The spinless Salpeter equation for a particle of mass 0.5 in a sum of two powers

In the continuum in three dimensions (ħ = c = 1), H = √(p² + 0.25) + V(r), with V = r^(1/3) − 0.2/r. Bound the lowest level E for ℓ = 0, 1 and 3. Gaps are relative to the kinetic energy, without the rest mass.

Bounds are rounded outwards (lower ones down, upper ones up). Gaps and other percentages come from the printed numbers.

Two local substitutes for the root give lower bounds. One is Herbst's inequality, which in the sector ℓ is |p| ≥ C/r with C = 2Γ(ℓ/2 + 1)²/Γ(ℓ/2 + ½)². It's applied after √(p² + 0.25) ≥ s|p| + 0.5√(1 − s²) for any s in [0, 1]. The other uses that the square root is operator monotone: for any φ(r), 0.25 + p² ≥ M = 0.25 + φ′ + (2ℓ + 2)φ/r − φ², so H ≥ V + √M if M ≥ 0. From above, the root lies below each tangent (0.25 + p² + μ²)/(2μ), which gives a Schrödinger operator, and Ritz's method can take it exactly in momentum space. All bounds are proved in interval arithmetic. Brackets show the gap to the best bound on the other side.

For ℓ = 0, where the kinetic energy is about 0.374 (uncertified):
- With C = 2/π and s = 0.81, V + 0.81C/r ≥ 1.3152, with its minimum at r ≈ 0.96, and the mass adds about 0.2932, so E ≥ 1.608 (78%).
- φ = 0.5/r gives M = 0.25/r² + 0.25 and E ≥ 1.474 (114%), tightest at r ≈ 0.70.
- φ = 0.2/r + 0.67r e^(−0.5r) gives M = 0.16/r² + 0.25 + 1.742e^(−0.5r) − 0.335r e^(−0.5r) − 0.4489r²e^(−r) and E ≥ 1.822 (21%), tightest at r ≈ 0.44 and 2.1.
- φ = 0.13/r + 0.24r e^(−0.5r) + 0.5r/(0.5 + r) gives M = 0.1131/r² + 0.25 + 1.37/(0.5 + r) + 0.6576e^(−0.5r) − 0.12r e^(−0.5r) − 0.5r/(0.5 + r)² − 0.25r²/(0.5 + r)² − 0.24r²e^(−0.5r)/(0.5 + r) − 0.0576r²e^(−r) and E ≥ 1.858 (11%), tightest at r ≈ 2.1.
- The best φ solves a Klein–Gordon problem: a validated node count shows 0.25 + p² ≥ max(1.879 − V, 0)², so E ≥ 1.879 (5.4%).
- The nonrelativistic tangent μ = 0.5 adds 0.5 to the level of p² + V, at most 1.5183, so E ≤ 2.019 (37%).
- The tangent μ = 0.84 adds about 0.5688 to the level of p²/1.68 + V, at most 1.3765, so E ≤ 1.946 (18%).
- The radial function e^(−0.8r) has ⟨V⟩ ≈ 1.0276 and ⟨p²⟩ = 0.64, so Jensen's inequality would put its kinetic term below 0.9434. Its momentum density, ∝ p²/(p² + 0.64)⁴, gives about 0.8719, so E ≤ 1.900 (5.6%).
- Polynomials of 4, 6 and 8 terms times e^(−1.5r) give E ≤ 1.89999, 1.89922 and 1.89917 (1.7 s).
So 1.879 ≤ E ≤ 1.89917, a gap of 5.4%. The last Ritz step gained 0.25% of that.

For ℓ = 1, where the kinetic energy is about 0.366 (uncertified):
- With C = π/2 and s = 0.8, V + 0.8C/r ≥ 1.7791, with its minimum at r ≈ 2.4, and the mass adds about 0.3000, so E ≥ 2.079 (45%).
- φ = 1.5/r gives M = 2.25/r² + 0.25 and E ≥ 2.054 (52%), tightest at r ≈ 2.3.
- φ = 0.3/r + 0.335r e^(−0.2r) gives M = 0.81/r² + 0.25 + 1.474e^(−0.2r) − 0.067r e^(−0.2r) − 0.112225r²e^(−0.4r) and E ≥ 2.230 (4.2%), tightest at r ≈ 1.7 and 4.0.
- φ = 0.126/r + 0.144r e^(−0.2r) + 0.499r/(1 + r) gives M = 0.362124/r² + 0.25 + 0.683712e^(−0.2r) − 0.0288r e^(−0.2r) + 2.369252/(1 + r) − 0.020736r²e^(−0.4r) − 0.143712r²e^(−0.2r)/(1 + r) − 0.499r/(1 + r)² − 0.249001r²/(1 + r)² and E ≥ 2.2366 (2.4%), tightest at r ≈ 1.3 and 3.8.
- The best φ gives E ≥ 2.2397 (1.5%).
- The nonrelativistic tangent μ = 0.5 adds 0.5 to the level of p² + V, at most 1.85264, so E ≤ 2.3527 (31%).
- The tangent μ = 0.86 adds about 0.57535 to the level of p²/1.72 + V, at most 1.69644, so E ≤ 2.2718 (8.8%).
- The radial function r e^(−0.76r) has ⟨V⟩ ≈ 1.37823 and ⟨p²⟩ = 0.5776, so Jensen's inequality would put its kinetic term below 0.90973. Its momentum density, ∝ p⁴/(p² + 0.5776)⁶, gives about 0.86857, so E ≤ 2.2468 (1.9%).
- Polynomials of 4, 6 and 8 terms times r e^(−1.2r) give E ≤ 2.245303, 2.245249 and 2.245249 (1.3 s).
So 2.2397 ≤ E ≤ 2.245249, a gap of 1.5%. The last Ritz step gained under 0.1% of that.

For ℓ = 3, where the kinetic energy is about 0.411 (uncertified):
- With C = 9π/8 and s = 0.83, V + 0.83C/r ≥ 2.2563, with its minimum at r ≈ 4.8, and the mass adds about 0.2789, so E ≥ 2.535 (24%).
- φ = 3.5/r gives M = 12.25/r² + 0.25 and E ≥ 2.529 (25%), tightest at r ≈ 4.8.
- φ = 0.6/r + 0.1976r e^(−0.1r) gives M = 3.84/r² + 0.25 + 1.54128e^(−0.1r) − 0.01976r e^(−0.1r) − 0.03904576r²e^(−0.2r) and E ≥ 2.6280 (1.0%), tightest at r ≈ 4.0 and 7.4.
- φ = 0.2/r + 0.565r e^(−0.1r) − 25.96r/(100 + r²) gives M = 1.36/r² + 0.25 + 4.859e^(−0.1r) − 0.0565r e^(−0.1r) − 0.319225r²e^(−0.2r) − 223.256/(100 + r²) + 29.3348r²e^(−0.1r)/(100 + r²) − 622.0016r²/(100 + r²)² and E ≥ 2.6298 (0.60%), tightest at r ≈ 2.7, 4.5 and 8.5.
- The best φ gives E ≥ 2.6302 (0.50%).
- The nonrelativistic tangent μ = 0.5 adds 0.5 to the level of p² + V, at most 2.25267, so E ≤ 2.7527 (30%).
- The tangent μ = 0.91 adds about 0.592363 to the level of p²/1.82 + V, at most 2.057138, so E ≤ 2.6496 (4.7%).
- The radial function r³ e^(−0.8r) has ⟨V⟩ ≈ 1.71650 and ⟨p²⟩ = 0.64, so Jensen's inequality would put its kinetic term below 0.94340. Its momentum density, ∝ p⁸/(p² + 0.64)¹⁰, gives about 0.91742, so E ≤ 2.6340 (0.92%).
- Polynomials of 4, 6 and 8 terms times r³ e^(−1.2r) give E ≤ 2.632318, 2.632247 and 2.632246 (1.4 s).
So 2.6302 ≤ E ≤ 2.632246, a gap of 0.50%. The last Ritz step gained under 0.1% of that.

The step from ℓ = 0 to ℓ = 1 is therefore between 0.340 and 0.367.